Temple and Schur bounds for V₅ as a 5-site fragment of the triangular lattice

All 5 sites are V⁴⁺ (s = 1/2). H = Σ J Sᵢ·Sⱼ over 6 bonds (model values, cm⁻¹):
J = 50 on 3–5
J = 40 on 1–2, 2–3, 2–4, 3–4
J = 36 on 4–5
Bound E(S), the lowest energy of total spin S, and find the ground state's spin.

Bounds are rounded outwards (lower ones down, upper ones up), and the squared elements w and the terms of Schur's sum are rounded up. Errors and differences come from the printed numbers.

With S(…) summing spins, H is H₀ = 50 S₃·S₅ + 36 S(3,5)·S₄ + 40 S(1,3,4,5)·S₂ plus V = −40 S₂·S₅ + 4 S₃·S₄. If S(3,5), S(3,4,5) and S(1,3,4,5) have spins a, b and c, H₀ has Kambe's levels ε = 7 a(a+1) + 18 b(b+1) − 20 c(c+1) + 20 S(S+1) − 66. Piece by piece,
  −40 S₂·S₅ ≥ −40×(1/2)×(1/2) = −10
  4 S₃·S₄ ≥ −4×(1/2)×(1/2 + 1) = −3
So V ≥ −10 − 3 = −13.

By Weyl, a sector's nth level is at least its nth ε − 13; ρ is this bound for n = 2. Its first Kambe state has ⟨H⟩ = η ≥ E, where each bond of V adds J × projection factors × the dot product of the groups it joins. V's squared elements w to other states follow from 6j symbols, and only nonzero ones are listed. Temple gives E ≥ η − Σw/(ρ − η) if η < ρ. The Schur complement gives E ≥ L if L < ρ and Σ w/(ε − 13 − L) ≤ η − L.

S = 1/2, 5 multiplets: (a, b, c) = (0, 1/2, 1) at ε = −77.5, (1, 1/2, 1) at −63.5, (0, 1/2, 0) at −37.5, (1, 1/2, 0) at −23.5, …
  η = −77.5 + 0 + 0 = −77.5, and ρ = −76.5.
  To (1, 1/2, 1) at −63.5: w = (−2×40 + 3×4)²×1/48 < 96.34
  To (1, 1/2, 0) at −23.5: w = 40²×1/16 = 100
  To (1, 3/2, 1) at −9.5: w = 40²×1/24 < 66.67
  Temple: E ≥ −77.5 − 263.01/1 ≥ −340.51, worse than Weyl's −90.5.
  Schur: L = −88.48 works, as 96.34/11.98 + 100/51.98 + 66.67/65.98 ≤ 8.042 + 1.924 + 1.011 = 10.977 ≤ 10.98.

S = 3/2, 4 multiplets: (a, b, c) = (1, 3/2, 2) at ε = −29.5, (0, 1/2, 1) at −17.5, (1, 1/2, 1) at −3.5, (1, 3/2, 1) at 50.5.
  η = −29.5 − 40×(1/4)×(−3/2) + 4×(1/2)×(1/2) = −13.5, and ρ = −30.5.
  To (0, 1/2, 1) at −17.5: w = 40²×5/32 = 250
  To (1, 1/2, 1) at −3.5: w = 40²×5/96 < 83.34
  To (1, 3/2, 1) at 50.5: w = 40²×5/192 < 41.67
  Temple fails, as η ≥ ρ.
  Schur: L = −41.08 works, as 250/10.58 + 83.34/24.58 + 41.67/78.58 ≤ 23.63 + 3.391 + 0.531 = 27.552 ≤ 27.58.

Diagonalization certifies −82.319 ≤ E(1/2) ≤ −82.318. Errors from that upper end, relative to η − E ≈ −77.5 + 82.318 = 4.818, with Schur and Ritz keeping the lowest Kambe states exactly:
  Weyl: ≥ −90.5 (170%)
  Temple: ≥ −340.51 (5359%)
  1 state: ≥ −88.48 (128%), ≤ −77.5 (100%)
  2 states: ≥ −83.30 (20%), ≤ −80.85 (30%)
  3 states: ≥ −83.06 (15%), ≤ −81.11 (25%)
  4 states: ≥ −82.68 (7.5%), ≤ −81.67 (13%)
Second-order perturbation theory, −77.5 − 96.34/14 − 100/54 − 66.67/68 ≈ −87.21, is too low by 102% of η − E.

For other spins Weyl gives E(5/2) ≥ 57.5 from (1, 3/2, 2). So S = 1/2 is lowest, by between −41.08 + 82.318 = 41.238 and −13.5 + 82.319 = 68.819 cm⁻¹.